Cutting a C₂₂H₁₆ cation with four hexagons into fragments: lower bounds in the extended Hubbard model

The neutral parent is C₂₂H₁₆, with the SMILES C=Cc1cccc2cc3cccc(-c4ccccc4)c3cc12. Its 22 carbons, numbered in that order, have one π orbital each, and the 25 bonds are 1–2–…–19, 20–21–22, 3–22, 7–22, 9–20, 13–20 and 14–19. The Hamiltonian is H = −Σ tᵢⱼhᵢⱼ + U Σ nᵢ↑nᵢ↓ + V Σ (nᵢ − 1)(nⱼ − 1), where hᵢⱼ = Σσ (c†ᵢσ cⱼσ + h.c.) hops along a bond. The hopping tᵢⱼ is 1.1 on 1–2, 0.9 on 2–3 and 13–14, and 1 on the other bonds, with U = 4 and V = 1.5 on the bonds.

We bound E₀, the lowest energy of this finite lattice model with 21 π electrons, using interacting pieces of at most six atoms.

Bounds are rounded outwards (lower ones down, upper ones up). Gaps and percentages come from the printed numbers.

From above, the best determinant found gives −16.993 and a matrix-product state of bond dimension 300 gives E₀ ≤ −19.670, with a hopping energy of −27.3. For a lower bound, put xᵢ = nᵢ − 1 and qᵢ = xᵢ²/2. Since Σxᵢ = −1, the on-site terms equal 4Σqᵢ − 2, and any multiple μ(Σxᵢ + 1) can be subtracted. If H is cut into pieces, E₀ is at least the sum of their lowest eigenvalues, each taken over all electron numbers N and spins S (Anderson's bound).

Start with the bonds. Each term is shared equally among those of the 25 pieces that contain it. Here μ = −3, which leaves a constant of 1. Like pieces share a row.

piece | how many | N, S | energy ≥
−1.1h₁₂ + 4q₁ + 2q₂ + 3x₁ + 1.5x₂ + 1.5x₁x₂ | 1 | 1, 1/2 | −1.879
−0.9h₂₃ + 2q₂ + (4/3)q₃ + 1.5x₂ + x₃ + 1.5x₂x₃ | 1 | 2, 0 | −1.781
−h₃₄ + (4/3)q₃ + 2q₄ + x₃ + (3/2)x₄ + (3/2)x₃x₄ | 10 | 2, 0 | −1.976
−h₃,₂₂ + (4/3)(q₃ + q₂₂) + x₃ + x₂₂ + (3/2)x₃x₂₂ | 4 | 2, 0 | −2.086
−h₄₅ + 2(q₄ + q₅) + (3/2)(x₄ + x₅) + (3/2)x₄x₅ | 8 | 2, 0 | −1.766
−0.9h₁₃,₁₄ + (4/3)(q₁₃ + q₁₄) + x₁₃ + x₁₄ + 1.5x₁₃x₁₄ | 1 | 2, 0 | −1.886

So E₀ ≥ 1 − 1.879 − 1.781 − 10×1.976 − 4×2.086 − 8×1.766 − 1.886 = −46.778. The pieces' ground states disagree: ⟨q₂⟩ is 0.195 in {1, 2} but 0.255 in {2, 3} (the symmetry-averaged trial state has 0.153). Moving a little of a term to the piece where it contributes the higher energy raises the sum.

The next table tunes the shares, then adds a free-electron piece that spans the whole graph (its minimum is −Σ|one-electron levels|), and then lets overlapping pieces trade terms Sᵢ·Sⱼ, xᵢxⱼ and longer hops that cancel in the sum. Each entry has its own tuned μ. A piece that lies inside a larger one is dropped. A linking piece is a bond that those rings miss, with its neighbours if that makes at most six.

pieces | how many | atoms in each | equal | tuned | free piece | trades | gap/hopping energy | seconds
bonds | 25 | 2 | −46.75 | −45.95 | −29.31 | −29.31 | 35% | 5.4
stars (an atom and its neighbours) | 21 | 3–4 | −26.93 | −23.78 | −23.72 | −23.37 | 14% | 7.3
connected triples | 35 | 3 | −30.18 | −27.19 | −25.21 | −24.68 | 18% | 14
hexagons with linking pieces | 6 | 5–6 | −24.16 | −23.09 | −22.54 | −22.11 | 8.9% | 29
connected sets of four | 57 | 4 | −30.54 | −23.34 | −23.31 | −22.51 | 10% | 110
bonds with all their neighbours | 24 | 4–6 | −26.96 | −22.85 | −22.83 | −21.74 | 7.6% | 89

For the bonds with all their neighbours, the three steps remove 56%, 0.3% and 15% of the equal shares' gap.

Here is a whole certificate on the hexagons with linking pieces, with the shares from the column “tuned” rounded. Here μ = −1.3, which leaves a constant of −0.7. A piece's slack is its mean in the trial state less its bound.

piece | copies | N, S | energy ≥ | slack
−1.1h₁₂ − 0.9h₂₃ − 0.4h₃₄ − 0.5h₃,₂₂ + 4(q₁ + q₂) + 2.9q₃ + 0.3q₄ + 0.4q₂₂ + 1.3(x₁ + x₂) + 0.4x₃ + 0.1(x₄ + x₂₂) + 1.5(x₁x₂ + x₂x₃) + 0.7x₃x₄ + 0.8x₃x₂₂ | 1 | 4, 0 | −2.612 | 0.295
−0.6(h₃₄ + h₇,₂₂) − 0.5h₃,₂₂ − (h₄₅ + h₅₆ + h₆₇) + 1.1q₃ + 3.7q₄ + 4(q₅ + q₆) + 2.1q₇ + 1.6q₂₂ + 0.9x₃ + 1.2x₄ + 1.3(x₅ + x₆) + 0.6x₇ + 0.5x₂₂ + 0.8x₃x₄ + 0.7x₃x₂₂ + 1.5(x₄x₅ + x₅x₆ + x₆x₇) + 0.9x₇x₂₂ | 1 | 6, 0 | −4.290 | 0.675
−(h₇₈ + h₈₉ + h₂₀,₂₁ + h₂₁,₂₂) − 0.4(h₇,₂₂ + h₉,₂₀) + 1.9(q₇ + q₉) + 4(q₈ + q₂₁) + 2(q₂₀ + q₂₂) + 0.7(x₇ + x₉ + x₂₂) + 1.3(x₈ + x₂₁) + 0.8x₂₀ + 1.5(x₇x₈ + x₈x₉ + x₂₀x₂₁ + x₂₁x₂₂) + 0.6x₇x₂₂ + 0.7x₉x₂₀ | 1 | 6, 0 | −4.744 | 1.195
−(h₉,₁₀ + h₁₀,₁₁ + h₁₁,₁₂) − 0.6h₉,₂₀ − 0.5h₁₂,₁₃ − 0.3h₁₃,₂₀ + 2.1q₉ + 4(q₁₀ + q₁₁) + 3.7q₁₂ + q₁₃ + 1.5q₂₀ + 0.6x₉ + 1.3(x₁₀ + x₁₁) + 1.2x₁₂ + 0.7x₁₃ + 0.4x₂₀ + 1.5(x₉x₁₀ + x₁₀x₁₁ + x₁₁x₁₂) + 0.8(x₉x₂₀ + x₁₂x₁₃) + 0.7x₁₃x₂₀ | 1 | 5, 1/2 | −3.939 | 0.642
−0.5h₁₂,₁₃ − 0.9h₁₃,₁₄ − 0.7h₁₃,₂₀ − 0.3(h₁₄,₁₅ + h₁₄,₁₉) + 0.3q₁₂ + 3q₁₃ + 2.5q₁₄ + 0.2(q₁₅ + q₁₉) + 0.5q₂₀ + 0.1(x₁₂ + x₂₀) + 0.6x₁₃ + 0.4x₁₄ + 0.7x₁₂x₁₃ + 1.5x₁₃x₁₄ + 0.8x₁₃x₂₀ + 0.4(x₁₄x₁₅ + x₁₄x₁₉) | 1 | 6, 0 | −2.486 | 0.656
−0.7(h₁₄,₁₅ + h₁₄,₁₉) − (h₁₅,₁₆ + h₁₆,₁₇ + h₁₇,₁₈ + h₁₈,₁₉) + 1.5q₁₄ + 3.8(q₁₅ + q₁₉) + 4(q₁₆ + q₁₇ + q₁₈) + 0.9x₁₄ + 1.3(x₁₅ + x₁₆ + x₁₇ + x₁₈ + x₁₉) + 1.1(x₁₄x₁₅ + x₁₄x₁₉) + 1.5(x₁₅x₁₆ + x₁₆x₁₇ + x₁₇x₁₈ + x₁₈x₁₉) | 1 | 6, 0 | −4.484 | 0.121

So E₀ ≥ −0.7 − 2.612 − 4.290 − 4.744 − 3.939 − 2.486 − 4.484 = −23.255. The slacks add up to 3.584, which is this certificate's gap up to rounding, and 33% of that lies in the piece on {7, 8, 9, 20, 21, 22}. The best entry in the table of all the cuts gives −21.74 ≤ E₀ ≤ −19.670.